The best order of 9 unequal inverse-square repellers on a ring

9 classical particles move on a circle of radius 1: 5 of kind A (charge q = 3), 3 of kind B (charge q = 4) and 1 of kind C (charge q = 6). A pair at chord distance r adds qq′/r². Find the order in the ground state, and enclose its energy E₀.

Bounds, including the cost of other orders, are rounded outwards (lower ones down, upper ones up), and the closest rival's energy down and its slack up. Percentages come from the printed bounds.

Clusters first. Each pair is best off diametrically opposite, which gives AA 10 × 2.25, AB 15 × 3, AC 5 × 4.5, BB 3 × 4, BC 3 × 6. So E₀ ≥ 120. The sum of a triple's three such pair energies has the minimum (certified as below) AAA 9.0000 (×10), AAB 10.9676 (×30), AAC 14.7635 (×10), ABB 13.2915 (×15), ABC 17.7700 (×15), BBB 16.0000 (×1), BBC 21.2111 (×3). Each pair lies in 7 triples, and dividing the total by 7 gives E₀ ≥ 158.88. The 126 clusters of 4, divided by 21, give 197.66. The 126 clusters of 5, divided by 35, give 236.47.

In a fixed cyclic order a pair's angle θ stays between 0 and 2π, and with r = 2 sin(θ/2) its energy has a second derivative of at least (1/8)qq′. Under shifts δ with Σqδ = 0, the pairs' Taylor terms ½ × (1/8)qq′(δ − δ′)² add up to (33/16)Σqδ², as Σq = 33. So trial angles with net torques G (per radian) bound their whole order by E ≥ E_trial − Σ (4/33)G²/q. Take AABABABAC at 0, 36.24, 75.29, 114.38, 153.47, 192.59, 231.76, 271.18, 315.67 degrees. For each later particle, a row gives the distance, the pair energy and the torque on that particle, each calculated from the angles.
A₁ | 0.622, 23.26156, 71.0848 | 1.222, 8.04211, 10.4259 | 1.681, 3.18519, 2.0535 | 1.947, 3.16673, 0.7465 | 1.988, 2.27738, −0.2512 | 1.799, 3.70609, −1.798 | 1.4, 4.59462, −4.6902 | 0.755, 31.61522, −77.6062
A₂ | 0.668, 26.85723, 75.7374 | 1.261, 5.66409, 6.9771 | 1.707, 4.11646, 2.5112 | 1.958, 2.34863, 0.4917 | 1.982, 3.05571, −0.4164 | 1.775, 2.85817, −1.486 | 1.293, 10.76352, −12.6986
B₃ | 0.669, 26.80444, 75.5049 | 1.261, 10.06084, 12.3843 | 1.708, 4.11339, 2.5059 | 1.958, 4.17351, 0.8692 | 1.981, 3.05843, −0.4268 | 1.729, 8.03081, −4.6722
A₄ | 0.669, 26.80444, 75.5049 | 1.261, 5.65558, 6.9579 | 1.709, 4.1099, 2.4998 | 1.959, 2.34481, 0.4813 | 1.966, 4.65898, −0.8757
B₅ | 0.67, 26.76495, 75.3311 | 1.263, 10.03711, 12.3309 | 1.712, 4.09557, 2.475 | 1.976, 6.14713, 0.9626
A₆ | 0.67, 26.69934, 75.0426 | 1.267, 5.60977, 6.855 | 1.758, 5.82219, 3.1559
B₇ | 0.675, 26.37501, 73.6221 | 1.337, 13.42418, 14.9326
A₈ | 0.757, 31.39967, 76.7701
particle | G | slack
A₁ | 0.0349 | 4.9×10⁻⁵
A₂ | −0.0316 | 4.0×10⁻⁵
B₃ | −0.002 | 1.2×10⁻⁷
A₄ | −0.0327 | 4.3×10⁻⁵
B₅ | 0.0473 | 6.8×10⁻⁵
A₆ | −0.0181 | 1.3×10⁻⁵
B₇ | −0.0266 | 2.1×10⁻⁵
A₈ | 0.0603 | 0.00015
C₉ | −0.0315 | 2.0×10⁻⁵
The rows' pair energies sum to 79.8489 + 55.66381 + 56.24142 + 43.57371 + 47.04476 + 38.1313 + 39.79919 + 31.39967. The minimum for AABABABAC is therefore in [391.70235, 391.70276].

trial for AABABABAC | lower | upper | gap/E₀
equal spacing | 233 | 396 | 42%
equilibrium rounded to 5° | 284 | 394 | 28%
equilibrium rounded to 1° | 387.3 | 391.8 | 1.1%
equilibrium rounded to 0.1° | 391.678 | 391.704 | 0.0066%
Measured from the final upper bound, the cluster bounds leave 69%, 59%, 50% and 40%.

The closest rival, AABABACAB, taken at 0, 35.95, 74.91, 114, 153.16, 192.58, 237.09, 281.58, 320.98, has the torques −0.007, 0.042, 0.008, −0.015, −0.044, 0.076, −0.048, 0.026, −0.039, so it can't go below its energy less its slack, 391.7743 − 0.0005 = 391.7738. Certifying all 28 orders (up to rotation and reflection) at their equilibria, in interval arithmetic, took 0.06 s. The table has the lowest 14 and the highest two.
rank | order | spacings, each to the nearest degree | E, at least
1 | AABABABAC | 36, 39, 39, 39, 39, 39, 39, 44, 44 | 391.70274
2 | AABABACAB | 36, 39, 39, 39, 39, 45, 44, 39, 39 | 391.7743
3 | AABABBAAC | 36, 39, 39, 39, 42, 39, 36, 44, 44 | 391.7837
4 | AABACAABB | 36, 39, 39, 44, 44, 36, 39, 42, 39 | 391.847
5 | AAABBABAC | 36, 36, 39, 42, 39, 39, 39, 44, 44 | 391.859
6 | AABAABBAC | 36, 39, 39, 36, 39, 42, 40, 45, 44 | 391.874
7 | AAABABBAC | 36, 36, 39, 39, 39, 42, 40, 45, 44 | 391.886
8 | AAABBBAAC | 36, 36, 39, 42, 42, 39, 36, 44, 44 | 391.959
9 | AAABACABB | 36, 36, 39, 39, 44, 45, 40, 42, 39 | 391.972
10 | AAAABBBAC | 36, 36, 36, 39, 42, 43, 40, 45, 44 | 392.092
11 | AABABAABC | 36, 39, 39, 39, 39, 36, 39, 48, 44 | 392.138
12 | AABAABABC | 36, 39, 39, 36, 39, 39, 39, 48, 44 | 392.165
13 | AAABABABC | 36, 36, 39, 39, 39, 39, 39, 48, 44 | 392.169
14 | AABAABACB | 36, 39, 39, 36, 39, 39, 45, 48, 39 | 392.216
27 | AAAABABCB | 36, 36, 36, 39, 39, 39, 48, 48, 39 | 392.76
28 | AAAAABBCB | 36, 36, 36, 36, 39, 43, 48, 48, 39 | 393.03
The first equilibrium's energy is at most 391.70275. So 391.70274 ≤ E₀ ≤ 391.70275, and the ground state is AABABABAC. Any inequivalent order costs at least 0.071 more, about 0.018% of E₀.